The order of the low levels of BeH₂⁴⁺ (triangle with sides R and 3R/2 at 90°, R = 1.25 bohr)

Two electrons move in the continuum around fixed nuclei: H(1) is a distance R from Be and H(2) is 3R/2 from it, at an angle of 90°, where R = 1.25. In atomic units Ĥ = h₁ + h₂ + 1/r₁₂, with h = −∇²/2 − 1/r_H(1) − 4/r_Be − 1/r_H(2). Energies omit the nuclear repulsion, 4/1.25 + 4/1.875 + 1/2.253 ≈ 5.777. The point group is Cs, with H(1) at (1.09, 0, 0), Be at (−0.11, −0.36, 0) and H(2) at (−0.65, 1.44, 0). Levels are numbered 1¹A′, 2¹A′, … in each sector. How much of their order can be proved?

Bounds are rounded outwards (lower ones down, upper ones up). Gaps come from the printed numbers.

The states of h below −1.39 are counted by the eigenvalues above 1 of its Birman–Schwinger kernel. Expanding that in 1518 Sturmians, with a bound on the rest, shows that eigenvalue number 15 is at most 0.942, so there are only 14: 10×a′ + 4×a″. Gaussian orbitals |i⟩ approximate those, and 11×a′ + 4×a″ more allow for correlation. Bounds on their residuals prove h ≥ Σ eᵢ|i⟩⟨i| − 1.39(1 − P), where P projects on all 29. These are the main ones used below, with their radius about the centre of charge, their mean inverse distance from each kind of centre (which shows where they sit) and their e:

orbital | √⟨r²⟩ | ⟨1/r_H(1)⟩ | ⟨1/r_Be⟩ | ⟨1/r_H(2)⟩ | e
1a′ | 0.567 | 0.81 | 4.00 | 0.53 | −9.340
2a′ | 1.20 | 1.40 | 1.07 | 0.56 | −3.761
3a′ | 1.30 | 0.70 | 0.97 | 0.87 | −3.407
1a″ | 1.27 | 0.69 | 1.06 | 0.50 | −3.157
4a′ | 1.6 | 0.55 | 1.07 | 0.43 | −2.942
5a′ | 1.9 | 0.57 | 0.70 | 1.04 | −2.232

Without repulsion a configuration has its bare energy, the sum of its e. A state with an electron outside P is only known to lie above −9.340 − 1.39 = −10.730, a ceiling on every bound from these orbitals. Bazley's projection restores part of the repulsion: by Cauchy–Schwarz, 1/r₁₂ is at least the operator that is (Q r₁₂ Q)⁻¹ on a set Q of configurations and 0 elsewhere, so that replacement lowers every level. Here Q holds all 841 products, and the true Ĥ in the same space gives upper bounds (16 s). Each gap is relative to the level's distance below the one-electron ion at −9.338.

level | leading configuration (uncertified) | its bare energy | lower | upper | gap
1¹A′ | (1a′)² 98% | −9.340 − 9.340 = −18.680 | −16.493 | −16.327 | 2.4%
1³A′ | 1a′ 2a′ 96% | −9.340 − 3.761 = −13.101 | −12.265 | −12.254 | 0.38%
2¹A′ | 1a′ 2a′ 93% | −9.340 − 3.761 = −13.101 | −12.154 | −12.120 | 1.2%
2³A′ | 1a′ 3a′ 94% | −9.340 − 3.407 = −12.747 | −11.936 | −11.926 | 0.39%
3¹A′ | 1a′ 3a′ 91% | −9.340 − 3.407 = −12.747 | −11.880 | −11.860 | 0.79%
1³A″ | 1a′ 1a″ 96% | −9.340 − 3.157 = −12.497 | −11.614 | −11.601 | 0.57%
1¹A″ | 1a′ 1a″ 93% | −9.340 − 3.157 = −12.497 | −11.538 | −11.511 | 1.2%
3³A′ | 1a′ 4a′ 95% | −9.340 − 2.942 = −12.282 | −11.470 | −11.460 | 0.47%
4¹A′ | 1a′ 4a′ 91% | −9.340 − 2.942 = −12.282 | −11.377 | −11.349 | 1.4%
4³A′ | 1a′ 5a′ 95% | −9.340 − 2.232 = −11.572 | −10.955 | −10.924 | 2.0%
5¹A′ | 1a′ 5a′ 91% | −9.340 − 2.232 = −11.572 | −10.915 | −10.870 | 2.9%

The same calculation puts every other level at −10.751 or above, so exactly 6·1 + 5·3 = 21 states lie lower, counting each level's spin and spatial degeneracy. The proved order is 1¹A′ < 1³A′ < 2¹A′ < 2³A′ < 3¹A′ < 1³A″ < 1¹A″ < 3³A′ < 4¹A′ < 4³A′ < 5¹A′.

Separate Temple–Lehmann bounds with correlated Gaussians, listed only where they beat Bazley's and at least halve the gap, narrow 1¹A′ to [−16.3362637, −16.3362337], 1³A′ to [−12.25751, −12.25599], 2¹A′ to [−12.1299, −12.1234], 3¹A′ to [−11.8722, −11.8626] and 1³A″ to [−11.603530, −11.603093].

Where one configuration makes up at least half of both a triplet and a singlet of the same symmetry, the best of these enclosures test Hund's rule. The means are those of the pure configuration in each spin:

configuration | levels | ⟨r₁₂⟩ | ⟨1/r₁₂⟩ | singlet − triplet | lower level
1a′ 2a′ | 1³A′, 2¹A′ | 1.32, 1.26 | 0.889, 1.07 | [0.12609, 0.13411] | triplet
1a′ 3a′ | 2³A′, 3¹A′ | 1.37, 1.31 | 0.878, 1.01 | [0.0538, 0.0734] | triplet
1a′ 1a″ | 1³A″, 1¹A″ | 1.26, 1.18 | 0.954, 1.11 | [0.065093, 0.092530] | triplet
1a′ 4a′ | 3³A′, 4¹A′ | 1.38, 1.34 | 0.865, 1.04 | [0.083, 0.121] | triplet
1a′ 5a′ | 4³A′, 5¹A′ | 1.92, 1.90 | 0.648, 0.709 | [0.009, 0.085] | triplet